Three charges: a lower bound from the local energy, built term by term

Particles 1, 2 and 3 move with masses 1, 1 and 0.2 and charges −1, −1 and 4, and their centre of mass is at rest. The distances of 1 and 2 from 3 are a and b, and from each other u. Throughout, ∇² stands for Σ∇ᵢ²/mᵢ and ∇f·∇g for Σ∇ᵢf·∇ᵢg/mᵢ, summed over the moving particles. E is the ground-state energy. In units with ħ = 1, in which the Coulomb energy of unit charges at unit distance is 1,
  H = −∇²/2 + V, with V = −4/a − 4/b + 1/u.
A large variational calculation gives E ≈ −2.63085 (computed), and the continuum starts at −4/3. The task is to prove a lower bound without a basis set.

The configurations are |a − b| ≤ u ≤ a + b. The cosines of the triangle's angles at 1, 2 and 3 are c₁ = (a² + u² − b²)/(2au), c₂ = (b² + u² − a²)/(2bu) and c = (a² + b² − u²)/(2ab). The lowest state is unique and has no nodes, so it is a function of a, b and u that is symmetric in a and b. With Δ = ∇²,
  |∇a|² = 6, |∇b|² = 6, |∇u|² = 2, ∇a·∇b = 5c, ∇a·∇u = c₁, ∇b·∇u = c₂, Δa = 12/a, Δb = 12/b, Δu = 4/u.

The local energy of φ = exp(−S) is
  W = Hφ/φ = V + ΔS/2 − |∇S|²/2.
For any state ψ of this form, integration by parts gives ⟨ψ|H − W|ψ⟩ = ∫|∇ψ − ψ∇φ/φ|²/2 ≥ 0, so E ≥ inf W (Barta's inequality). Here S must be finite inside the region. It may have cusps, but no kink across a surface, which would add a delta function to W. W is concave in the coefficients of S, so optimizing them is a convex problem with one constraint for each configuration, and only a few constraints are active. Adding a multiple of f to S changes W at the rate Δf/2 − ∇S·∇f. It can raise the best bound by at most its coefficient times the sum of these rates, weighted by the active constraints' Lagrange multipliers. Limits are for ε → 0⁺. Where W diverges, the constraint is that its leading coefficient is not negative, and the rates are those of that coefficient. The rates use the printed coefficients. Multipliers and optimized values are only computed. The multipliers add up to 1, apart from those where W diverges, and negligible ones are left out. “Proved” means that W ≥ the bound, with its denominators cleared, was verified rigorously for all configurations by Bernstein subdivision. Proved bounds are rounded down, and the gaps and their percentages come from the bounds and E as printed.

Start with S = α(a + b) + βu, for which
  W = 2(3α − 2)/a + 2(3α − 2)/b + (2β + 1)/u − 6α² − β² − 5α²c − αβc₁ − αβc₂.
With β = 0 and α = 0.67, E ≥ −5 is proved, which leaves a gap of 2.4 to the computed E.
At the optimum, the active constraints are:
  (1) a = 1/ε + 2, b = 2, u = 1/ε (particle 1 far away, in line on the same side of 3): W → −11α² − β² + 3α − 2, multiplier 1
  (2) a = 2 + ε, b = ε, u = 2 (particle 2 at 3, in line on the same side of 3): εW → 6α − 4, multiplier 1.9
Constraint (1) lies on a = 1/ε + b, u = 1/ε, where
  W → 2(3α − 2)/b − 3(11α/6 + β/6)² − 11(α − β)²/12.

Each new term comes from a scan of simple ones, with constants sized from the variational wave function. Every candidate in turn is added, with all the coefficients roughly optimized, and one is picked by how much of the gap it closes, with a penalty for a long Δf. The other candidates shown are sampled afterwards, favouring those that gain, but leaving out any that beat it or nearly tie. Pairs of the candidates shown are tried too, though some may be skipped. A pair is kept only if it looks clearly better than those tried that include the term picked and have no tiny coefficient. The search also tries dropping a term that it added earlier, or changing any constant in it. These tries are reported only when they are adopted.

Round 1. About 120 candidates are tried for a term γf, including these:
  f = au/(a + u) + bu/(b + u).
  f = ab/(a + b), Δf = 2(6a⁴ + 5a³b + 5ab³ − 5abu² + 6b⁴)/(ab(a + b)³).
  f = ln(20 + a + b + u), Δf = 12/(a(20 + a + b + u)) + 12/(b(20 + a + b + u)) + 4/(u(20 + a + b + u)) − 2(7 + 5c + c₁ + c₂)/(20 + a + b + u)².
  f = ln(5 + a + b + u), Δf = 12/(a(5 + a + b + u)) + 12/(b(5 + a + b + u)) + 4/(u(5 + a + b + u)) − 2(7 + 5c + c₁ + c₂)/(5 + a + b + u)².
  f = b(a − u)/(1 + a + u) + a(b − u)/(1 + b + u).
  f = b²/(1 + a + u) + a²/(1 + b + u).
The rates are left out, because not all their weighted sums are reliable.
With all the coefficients optimized again:
  f | best γ | bound
  au/(a + u) + bu/(b + u) | 0.098 | −4.52
  ab/(a + b) | 0.072 | −4.48
  ln(20 + a + b + u) | no gain (meaning under about 1% of what is left to gain)
  ln(5 + a + b + u) | no gain
  b(a − u)/(1 + a + u) + a(b − u)/(1 + b + u) | no gain
  b²/(1 + a + u) + a²/(1 + b + u) | −0.23 | −3.44
Keep b²/(1 + a + u) + a²/(1 + b + u), so that S = α(a + b) + βu + γ(b²/(1 + a + u) + a²/(1 + b + u)).
With γ = −0.23, β = 0.4 and α = 0.67, E ≥ −3.47 is proved, which leaves a gap of 0.84.
At the optimum, the active constraints are:
  (1) a = 1/ε² + 1/ε, b = 1/ε, u = 1/ε² (both far away, in line on the same side of 3): W → −11α² − 11αγ − β² − βγ − 3γ², multiplier 0.59
  (2) a = 0.68, b = 0.65, u = 0.85 (79° apart as seen from 3): multiplier 0.41
  (3) a = ε + ε², b = ε², u = ε (both at 3, in line on the same side of 3): ε²W → 6α − 4, multiplier 0.52

Round 2. About 120 candidates are tried for a term δf, including these:
  f = (a − b)²/(5 + u)², Δf = 24(a − b)/(a(5 + u)²) − 24(a − b)/(b(5 + u)²) + 4(6 − 5c)/(5 + u)² − 8(a − b)²/(u(5 + u)³) + 8(a − b)(c₂ − c₁)/(5 + u)³ + 12(a − b)²/(5 + u)⁴.
  f = (a − u)²/(10 + a + u)² + (b − u)²/(10 + b + u)².
  f = b²/(5 + a + u)² + a²/(5 + b + u)².
  f = abu/(5 + a + b + u)³.
  f = (a − b)²/(5 + a + b), Δf = 24(a − b)/(a(5 + a + b)) − 24(a − b)/(b(5 + a + b)) + 4(6 − 5c)/(5 + a + b) − 12(a − b)²/(a(5 + a + b)²) − 12(a − b)²/(b(5 + a + b)²) + 4(6 + 5c)(a − b)²/(5 + a + b)³.
  f = u²/(1 + a + b), Δf = 12/(1 + a + b) − 12u²/(a(1 + a + b)²) − 12u²/(b(1 + a + b)²) − 4u(c₁ + c₂)/(1 + a + b)² + 4u²(6 + 5c)/(1 + a + b)³.
  f = (a − u)²/(5 + a + u)² + (b − u)²/(5 + b + u)².
With all the coefficients optimized again:
  f | rates at (1), (2), (3) | weighted sum | best δ | bound
  (a − b)²/(5 + u)² | 0, 0.30, 0 | 0.12 | 0.74 | −3.38
  (a − u)²/(10 + a + u)² + (b − u)²/(10 + b + u)² | 0, 0.082, 0 | 0.034 | 2.8 | −3.37
  b²/(5 + a + u)² + a²/(5 + b + u)² | 0, 0.53, 0 | 0.22 | 1.5 | −3.16
  abu/(5 + a + b + u)³ | 0, 0.0066, 0 | 0.0027 | 17 | −3.41
  (a − b)²/(5 + a + b) | 11, 1.6, 0 | 7.1 | 0.066 | −3.15
  u²/(1 + a + b) | 11, 0.52, 0 | 6.7 | 0.19 | −3.01
  (a − u)²/(5 + a + u)² + (b − u)²/(5 + b + u)² | 0, 0.27, 0 | 0.11 | 0.92 | −3.37
Keep u²/(1 + a + b), so that S = α(a + b) + βu + γ(b²/(1 + a + u) + a²/(1 + b + u)) + δu²/(1 + a + b).
With δ = 0.2, γ = −0.19, β = 0.18 and α = 0.685, E ≥ −3.02 is proved, which leaves a gap of 0.39.
At the optimum, the active constraints are:
  (1) a = 0.84, b = 0.84, u = 1 (73° apart as seen from 3): multiplier 0.53
  (2) a = 2/ε, b = 1/ε, u = 1/ε (both far away, in line on the same side of 3): W → −11α² − 154αγ/9 + 22αδ/9 − β² − 4βδ/3 − 539γ²/81 + 154γδ/81 − 47δ²/81, multiplier 0.42
  (3) a = 1.63, b = 0.17, u = 1.8 (in line on opposite sides of 3): multiplier 0.05

Round 3. About 110 candidates are tried for a term ηf, including these:
  f = ln(5 + u²), Δf = 12/(5 + u²) − 8u²/(5 + u²)².
  f = abu/(20 + a + b + u)³.
  f = ab/(a + b).
  f = 1/(10 + a + b), Δf = −12/(a(10 + a + b)²) − 12/(b(10 + a + b)²) + 4(6 + 5c)/(10 + a + b)³.
  f = ln(1 + a − b + u) + ln(1 − a + b + u).
  f = (a − b)²/(1 + a + b), Δf = 24(a − b)/(a(1 + a + b)) − 24(a − b)/(b(1 + a + b)) + 4(6 − 5c)/(1 + a + b) − 12(a − b)²/(a(1 + a + b)²) − 12(a − b)²/(b(1 + a + b)²) + 4(6 + 5c)(a − b)²/(1 + a + b)³.
  f = ln(10 + a² + b²), Δf = 4(180 + 7a² + 7b² + 5u²)/(10 + a² + b²)².
With all the coefficients optimized again:
  f | rates at (1), (2), (3) | weighted sum | best η | bound
  ln(5 + u²) | 0.42, 0, −0.35 | 0.21 | 0.69 | −2.91
  abu/(20 + a + b + u)³ | 0.00043, 0, 0.0066 | 0.00056 | 29 | −3.00
  ab/(a + b) | 0.0183, −3.04, 23.8 | −0.077 | no gain
  1/(10 + a + b) | −0.031, 0, −0.26 | −0.029 | −2.2 | −2.98
  ln(1 + a − b + u) + ln(1 − a + b + u) | −2.2, 0, 6.5 | −0.84 | −0.057 | −2.99
  (a − b)²/(1 + a + b) | 3.4, 0.84, −32 | 0.55 | no gain
  ln(10 + a² + b²) | 1.7, 0, 2.7 | 1.0 | 0.067 | −2.95
Keep ln(5 + u²), so that S = α(a + b) + βu + γ(b²/(1 + a + u) + a²/(1 + b + u)) + δu²/(1 + a + b) + η ln(5 + u²).
With η = 0.7, δ = 0.17, γ = −0.18, β = −0.08 and α = 0.673, E ≥ −2.92 is proved, which leaves a gap of 0.29.
At the optimum, the active constraints are:
  (1) a = 3.32, b = 2.76, u = 2.58 (49° apart as seen from 3): multiplier 0.59
  (2) a = 0.75, b = 0.55, u = 0.78 (72° apart as seen from 3): multiplier 0.26
  (3) a = 2/ε, b = 1/ε, u = 1/ε (both far away, in line on the same side of 3): W → −11α² − 154αγ/9 + 22αδ/9 − β² − 4βδ/3 − 539γ²/81 + 154γδ/81 − 47δ²/81, multiplier 0.09
  (4) a = 1.9, b = 0.2, u = 2.1 (in line on opposite sides of 3): multiplier 0.06

Round 4. About 110 candidates are tried for a term ζf, including these:
  f = ln(20 + u²), Δf = 12/(20 + u²) − 8u²/(20 + u²)².
  f = ln(1 + u), Δf = 4/(u(1 + u)) − 2/(1 + u)².
  f = a²/(2 + a + b + u) + b²/(2 + a + b + u).
  f = u²/(2 + a + b + u), Δf = 12/(2 + a + b + u) − 12u²/(a(2 + a + b + u)²) − 12u²/(b(2 + a + b + u)²) − 4u(3 + c₁ + c₂)/(2 + a + b + u)² + 4u²(7 + 5c + c₁ + c₂)/(2 + a + b + u)³.
With all the coefficients optimized again:
  f | rates at (1), (2), (3), (4) | weighted sum | best ζ | bound
  ln(20 + u²) | −0.060, 0.20, 0, −0.14 | 0.0082 | no gain
  ln(1 + u) | −0.22, 0.47, 0, −0.47 | −0.036 | no gain
  a²/(2 + a + b + u) + b²/(2 + a + b + u) | −2.0, 4.4, −4.9, 2.9 | −0.30 | −0.39 | −2.863
  u²/(2 + a + b + u) | 0.32, 0.49, 0.68, −4.2 | 0.13 | 0.68 | −2.856
Keep u²/(2 + a + b + u), so that S = α(a + b) + βu + γ(b²/(1 + a + u) + a²/(1 + b + u)) + δu²/(1 + a + b) + η ln(5 + u²) + ζu²/(2 + a + b + u).
With ζ = 0.7, η = 0.9, δ = 0.02, γ = −0.182, β = −0.34 and α = 0.688, E ≥ −2.87 is proved, which leaves a gap of 0.24.
At the optimum, the active constraints are:
  (1) a = 1.85, b = 1.02, u = 1.79 (71° apart as seen from 3): multiplier 0.65
  (2) a = 1.4/ε, b = 1/ε, u = 0.4/ε (both far away, in line on the same side of 3): multiplier 0.23
  (3) a = 0.52, b = 0.52, u = 0.55 (64° apart as seen from 3): multiplier 0.08
  (4) a = 2.33, b = 0.23, u = 2.56 (in line on opposite sides of 3): multiplier 0.04

Round 5. The term u²/(1 + a + b) now adds little, as the others alone can reach −2.858.
Drop it, so that S = α(a + b) + βu + γ(b²/(1 + a + u) + a²/(1 + b + u)) + η ln(5 + u²) + ζu²/(2 + a + b + u).
With ζ = 0.8, η = 0.9, γ = −0.184, β = −0.36 and α = 0.692, E ≥ −2.87 is proved, which leaves a gap of 0.24.
At the optimum, the active constraints are:
  (1) a = 1.76, b = 0.85, u = 1.75 (75° apart as seen from 3): multiplier 0.67
  (2) a = 1.3/ε, b = 1/ε, u = 0.3/ε (both far away, in line on the same side of 3): multiplier 0.25
  (3) a = 0.5, b = 0.5, u = 0.5 (60° apart as seen from 3): multiplier 0.06
  (4) a = 2.25, b = 0.25, u = 2.5 (in line on opposite sides of 3): multiplier 0.02

Round 6. About 110 candidates are tried for a term δf, including these:
  f = (a − u)²/(5 + a + u) + (b − u)²/(5 + b + u).
  f = au/(a + b + u) + bu/(a + b + u), Δf = 2(2a³b − a³u + 4a²b² − a²bu + a²u² + 2ab³ − ab²u + au³ − b³u + b²u² + bu³ + 5u⁴)/(abu(a + b + u)²).
  f = b(a − u)/(10 + a + u) + a(b − u)/(10 + b + u).
  f = ln(5 + a² + b² + u²), Δf = 4(105 + 10a² + 10b² + 22u²)/(5 + a² + b² + u²)².
  f = u/(10 + a + b), Δf = 4/(u(10 + a + b)) − 2(c₁ + c₂)/(10 + a + b)² − 12u/(a(10 + a + b)²) − 12u/(b(10 + a + b)²) + 4u(6 + 5c)/(10 + a + b)³.
With all the coefficients optimized again:
  f | rates at (1), (2), (3), (4) | weighted sum | best δ | bound
  (a − u)²/(5 + a + u) + (b − u)²/(5 + b + u) | 1.1, −9.6, 2.3, −13 | −1.8 | −0.094 | −2.803
  au/(a + b + u) + bu/(a + b + u) | −0.34, −0.063, 1.5, 5.8 | −0.038 | no gain
  b(a − u)/(10 + a + u) + a(b − u)/(10 + b + u) | 0.53, −11, 0.66, 2.8 | −2.3 | −0.0045 | −2.851
  ln(5 + a² + b² + u²) | 0.77, 0, 5.1, 1.6 | 0.85 | 0.048 | −2.832
  u/(10 + a + b) | −0.044, 0, 0.24, −0.51 | −0.025 | −0.39 | −2.852
Keep (a − u)²/(5 + a + u) + (b − u)²/(5 + b + u), so that S = α(a + b) + βu + γ(b²/(1 + a + u) + a²/(1 + b + u)) + η ln(5 + u²) + ζu²/(2 + a + b + u) + δ((a − u)²/(5 + a + u) + (b − u)²/(5 + b + u)).
With δ = −0.09, ζ = 1.3, η = 0.6, γ = −0.145, β = −0.5 and α = 0.705, E ≥ −2.808 is proved, which leaves a gap of 0.18.
At the optimum, the active constraints are:
  (1) a = 2.23, b = 1.34, u = 1.8 (54° apart as seen from 3): multiplier 0.894
  (2) a = 2.45, b = 0.25, u = 2.7 (in line on opposite sides of 3): multiplier 0.1
  (3) a = 0.6, b = 0.3, u = 0.3 (in line on the same side of 3): multiplier 0.006
  (4) a = ε + ε², b = ε, u = ε² (both at 3, in line on the same side of 3): ε²W → 2β + 1, multiplier 0.036

Round 7. About 80 candidates are tried for a term κf, including these:
  f = 1/(20 + a + b + u), Δf = −12/(a(20 + a + b + u)²) − 12/(b(20 + a + b + u)²) − 4/(u(20 + a + b + u)²) + 4(7 + 5c + c₁ + c₂)/(20 + a + b + u)³.
  f = ab/(a + b).
  f = ln(5 + (a − b)²), Δf = 24(a − b)/(a(5 + (a − b)²)) − 24(a − b)/(b(5 + (a − b)²)) + 4(6 − 5c)/(5 + (a − b)²) + 8(5c − 6)(a − b)²/(5 + (a − b)²)².
  f = ln(5 + a + b + u).
  f = u²/(1 + a + b).
  f = (a − b)²/(5 + u)².
  f = ln(2 + (a − b)²), Δf = 24(a − b)/(a(2 + (a − b)²)) − 24(a − b)/(b(2 + (a − b)²)) + 4(6 − 5c)/(2 + (a − b)²) + 8(5c − 6)(a − b)²/(2 + (a − b)²)².
With all the coefficients optimized again:
  f | rates at (1), (2), (3), (4) | weighted sum | best κ | bound
  1/(20 + a + b + u) | 0.0056, −0.035, −0.049, −0.005 | 0.0010 | 10 | −2.793
  ab/(a + b) | −1.0, 15, 4.9, 0 | 0.64 | 0.081 | −2.771
  ln(5 + (a − b)²) | 0.25, −8.2, −0.75, 0 | −0.60 | −0.036 | −2.789
  ln(5 + a + b + u) | −0.37, 2.2, 3.5, 0.4 | −0.075 | −0.16 | −2.793
  u²/(1 + a + b) | 1.32, −14.9, 3.17, 0 | −0.29 | −0.13 | −2.780
  (a − b)²/(5 + u)² | 0.060, −0.96, −0.16, 0 | −0.043 | −0.60 | −2.787
  ln(2 + (a − b)²) | −0.13, −13, −1.9, 0 | −1.4 | −0.0069 | −2.797
Keep ab/(a + b), so that S = α(a + b) + βu + γ(b²/(1 + a + u) + a²/(1 + b + u)) + η ln(5 + u²) + ζu²/(2 + a + b + u) + δ((a − u)²/(5 + a + u) + (b − u)²/(5 + b + u)) + κab/(a + b).
With κ = 0.08, δ = −0.09, ζ = 1.4, η = 0.5, γ = −0.122, β = −0.5 and α = 0.674, E ≥ −2.778 is proved, which leaves a gap of 0.15.

In all, S = 0.674(a + b) − 0.5u − 0.122(b²/(1 + a + u) + a²/(1 + b + u)) + 0.5 ln(5 + u²) + 1.4u²/(2 + a + b + u) − 0.09((a − u)²/(5 + a + u) + (b − u)²/(5 + b + u)) + 0.08ab/(a + b)
gives E ≥ −2.778. The gap is 6.2% of the first one, and 11% of the binding energy. Optimized, all the terms give −2.771, and leaving out one that was added earlier would give:
  without b²/(1 + a + u) + a²/(1 + b + u): −3.19
  without ln(5 + u²): −2.799
  without u²/(2 + a + b + u): −3.03
  without (a − u)²/(5 + a + u) + (b − u)²/(5 + b + u): −2.86